Ising chain, with J₁, J₂, J₃, J₄, K, L and h

An infinite chain has spins σ = ±1. The energy is the sum over i of w = J₁σᵢ₋₁σᵢ + J₂σᵢ₋₂σᵢ + J₃σᵢ₋₃σᵢ + J₄σᵢ₋₄σᵢ + Kσᵢ₋₃σᵢ₋₂σᵢ₋₁σᵢ + Lσᵢ₋₄σᵢ₋₃σᵢ₋₁σᵢ − hσᵢ. Bound the least energy per site, E₀, over all sequences, for (J₁, J₂, J₃, J₄, K, L, h) = (2, −3, −1, 2, 2, 2, 1) and (2, 2, −3, 3, 1, 3, 3).

A sequence is a walk v → v′ on 16 states, the last four symbols, and w(x) is the cost of appending x. For any function u, u(v′) − u(v) telescopes, so E₀ ≥ min [w + u(v′) − u(v)] over all steps. Any cycle's mean cost is an upper bound, and the best u reaches the minimum mean cycle.

For (2, −3, −1, 2, 2, 2, 1), no step is cheaper than appending + to +++−, so E₀ ≥ −2 − 3 − 1 + 2 − 2 − 2 − 1 = −9. Let fₖ(v) = min [w + fₖ₋₁(v′)], with f₀ = 0, be the least cost of k steps from v.

v | w(+) | w(−) | f₁ | f₂ | f₃ | f₄ | f₅ | f₆ | f₇ | f₈ | f₉ | f₁₀ | f₁₁
++++ | 3 | −3 | −3 | −12 | −17 | −18 | −19 | −24 | −31 | −34 | −41 | −44 | −47
+++− | −9 | 9 | −9 | −14 | −15 | −16 | −21 | −28 | −31 | −38 | −41 | −44 | −51
++−+ | 5 | −5 | −5 | −6 | −7 | −12 | −19 | −22 | −29 | −32 | −35 | −42 | −47
++−− | 1 | −1 | −1 | −6 | −13 | −16 | −23 | −26 | −29 | −36 | −41 | −46 | −51
+−++ | −3 | 3 | −3 | −8 | −11 | −20 | −25 | −26 | −27 | −32 | −39 | −42 | −49
+−+− | 1 | −1 | −1 | −2 | −7 | −14 | −17 | −24 | −27 | −30 | −37 | −42 | −47
+−−+ | 7 | −7 | −7 | −14 | −17 | −20 | −25 | −28 | −37 | −42 | −43 | −44 | −49
+−−− | 3 | −3 | −3 | −8 | −15 | −22 | −25 | −28 | −33 | −36 | −45 | −50 | −51
−+++ | −5 | 5 | −5 | −8 | −17 | −22 | −23 | −24 | −29 | −36 | −39 | −46 | −49
−++− | −9 | 9 | −9 | −14 | −15 | −16 | −21 | −28 | −31 | −38 | −41 | −44 | −51
−+−+ | −3 | 3 | −3 | −6 | −11 | −14 | −23 | −28 | −29 | −30 | −35 | −42 | −45
−+−− | 1 | −1 | −1 | −6 | −13 | −16 | −23 | −26 | −29 | −36 | −41 | −46 | −51
−−++ | −3 | 3 | −3 | −8 | −11 | −20 | −25 | −26 | −27 | −32 | −39 | −42 | −49
−−+− | −7 | 7 | −7 | −10 | −13 | −18 | −21 | −30 | −35 | −36 | −37 | −42 | −49
−−−+ | 7 | −7 | −7 | −14 | −17 | −20 | −25 | −28 | −37 | −42 | −43 | −44 | −49
−−−− | −5 | 5 | −5 | −12 | −19 | −22 | −25 | −30 | −33 | −42 | −47 | −48 | −49

Cutting the walk into free pieces of k steps gives E₀ ≥ min fₖ/k = −9, −7, −19/3, −11/2, −5, −5, −37/7, −21/4, −47/9, −5, −51/11. Karp's algorithm finds the cycle (++++−+−−−−+−), which gives E₀ ≤ −13/3, leaving gaps of 50%, 29%, 21%, 13%, 7.1%, 7.1%, 10%, 9.8%, 9.5%, 7.1%, 3.2%. Gaps are relative to the full range of the energy per site, from the minimum to the maximum mean cycle, 28/3. Take u = min [fₖ + (13/3)k] over k = 0 to 11. Then no excess Δ = w + u(v′) − u(v) + 13/3 is negative:

v | u | Δ(+) | Δ(−)
++++ | −4 | 22/3 | 0
+++− | −16/3 | 0 | 46/3
++−+ | −2/3 | 20/3 | 0
++−− | −10/3 | 4/3 | 0
+−++ | −10/3 | 0 | 16/3
+−+− | 0 | 10/3 | 0
+−−+ | −22/3 | 46/3 | 0
+−−− | −20/3 | 20/3 | 0
−+++ | −14/3 | 0 | 26/3
−++− | −16/3 | 0 | 46/3
−+−+ | −2 | 0 | 28/3
−+−− | −10/3 | 4/3 | 0
−−++ | −10/3 | 0 | 16/3
−−+− | −14/3 | 0 | 38/3
−−−+ | −22/3 | 46/3 | 0
−−−− | −8 | 0 | 28/3

Δ vanishes along −−+− → −+−+ → +−++ → −+++ → ++++ → +++− → ++−+ → +−+− → −+−− → +−−− → −−−− → −−−+ → −−+−, which repeats (++++−+−−−−+−), so E₀ = (J₂ − J₄ − K − 3L)/3 = −13/3. No other cycle ties. A cheapest fault, …(++++−+−−−−+−) ++++−+−−+− (++++−+−−−−+−)…, pays 4/3 on −+−− → +−−+. Now vary h ≥ 0 alone. As E₀ is concave, certificates at the crossings and limits (not shown) prove the whole table.

a ground state | E₀ | range
(++++−+−−−−+−) | −13/3 | 0 ≤ h ≤ 5/3
(++++−+−−+−) | (−20 − h)/5 | 5/3 ≤ h ≤ 5/2
(++++−+−) | (−24 − 3h)/7 | 5/2 ≤ h ≤ 6
(++++−) | (−12 − 3h)/5 | 6 ≤ h ≤ 16
(+) | 4 − h | h ≥ 16

For (2, 2, −3, 3, 1, 3, 3), no step is cheaper than appending + to −+−+, so E₀ ≥ 2 − 2 − 3 − 3 − 1 − 3 − 3 = −13.

v | w(+) | w(−) | f₁ | f₂ | f₃ | f₄ | f₅ | f₆ | f₇ | f₈ | f₉
++++ | 5 | −5 | −5 | −12 | −13 | −18 | −27 | −28 | −33 | −46 | −49
+++− | −7 | 7 | −7 | −8 | −13 | −22 | −23 | −28 | −41 | −44 | −51
++−+ | −1 | 1 | −1 | −6 | −15 | −16 | −21 | −34 | −37 | −44 | −45
++−− | −9 | 9 | −9 | −10 | −15 | −28 | −31 | −38 | −39 | −44 | −53
+−++ | 3 | −3 | −3 | −10 | −11 | −16 | −25 | −26 | −31 | −44 | −47
+−+− | 7 | −7 | −7 | −16 | −17 | −22 | −35 | −38 | −45 | −46 | −51
+−−+ | 1 | −1 | −1 | −6 | −19 | −22 | −29 | −30 | −35 | −44 | −45
+−−− | 1 | −1 | −1 | −12 | −13 | −18 | −31 | −34 | −41 | −42 | −47
−+++ | −7 | 7 | −7 | −12 | −19 | −20 | −25 | −34 | −35 | −40 | −53
−++− | −7 | 7 | −7 | −8 | −13 | −22 | −23 | −28 | −41 | −44 | −51
−+−+ | −13 | 13 | −13 | −16 | −23 | −24 | −29 | −38 | −39 | −44 | −57
−+−− | −9 | 9 | −9 | −10 | −15 | −28 | −31 | −38 | −39 | −44 | −53
−−++ | 3 | −3 | −3 | −10 | −11 | −16 | −25 | −26 | −31 | −44 | −47
−−+− | −5 | 5 | −5 | −18 | −21 | −28 | −29 | −34 | −43 | −44 | −49
−−−+ | 1 | −1 | −1 | −6 | −19 | −22 | −29 | −30 | −35 | −44 | −45
−−−− | −11 | 11 | −11 | −12 | −17 | −30 | −33 | −40 | −41 | −46 | −55

So E₀ ≥ min fₖ/k = −13, −9, −23/3, −15/2, −7, −20/3, −45/7, −23/4, −19/3. Karp's algorithm finds the cycle (++−+−−+−), which gives E₀ ≤ −11/2, leaving gaps of 45%, 21%, 13%, 12%, 9.1%, 7.1%, 5.6%, 1.5%, 5.1%. Gaps are relative to the full range, 33/2. Take u = min [fₖ + (11/2)k] over k = 0 to 9. Then no excess Δ = w + u(v′) − u(v) + 11/2 is negative:

v | u | Δ(+) | Δ(−)
++++ | −2 | 21/2 | 0
+++− | −5/2 | 0 | 9
++−+ | −1 | 11/2 | 0
++−− | −6 | 0 | 17
+−++ | 0 | 5 | 0
+−+− | −15/2 | 25/2 | 0
+−−+ | −5/2 | 9 | 0
+−−− | −7/2 | 15/2 | 0
−+++ | −7/2 | 0 | 27/2
−++− | −5/2 | 0 | 9
−+−+ | −15/2 | 0 | 37/2
−+−− | −6 | 0 | 17
−−++ | 0 | 5 | 0
−−+− | −7 | 0 | 23/2
−−−+ | −5/2 | 9 | 0
−−−− | −8 | 0 | 33/2

Δ vanishes along −−+− → −+−+ → +−++ → −++− → ++−+ → +−+− → −+−− → +−−+ → −−+−, which repeats (++−+−−+−), so E₀ = (J₃ − J₁ − 2J₄)/2 = −11/2. No other cycle ties. A cheapest fault, …(++−+−−+−) ++++−+−−+− (++−+−−+−)…, pays 5 on +−++ → −+++. Now vary K alone.

a ground state | E₀ | range
(++−−) | K − 2 | K ≤ −7/2
(++−+−−+−) | −11/2 | −7/2 ≤ K ≤ 7/2
(++++−+−−+−) | (−24 − K)/5 | 7/2 ≤ K ≤ 5
(++++−) | (−14 − 3K)/5 | 5 ≤ K ≤ 43/4
(+++−) | (3 − 2K)/2 | K ≥ 43/4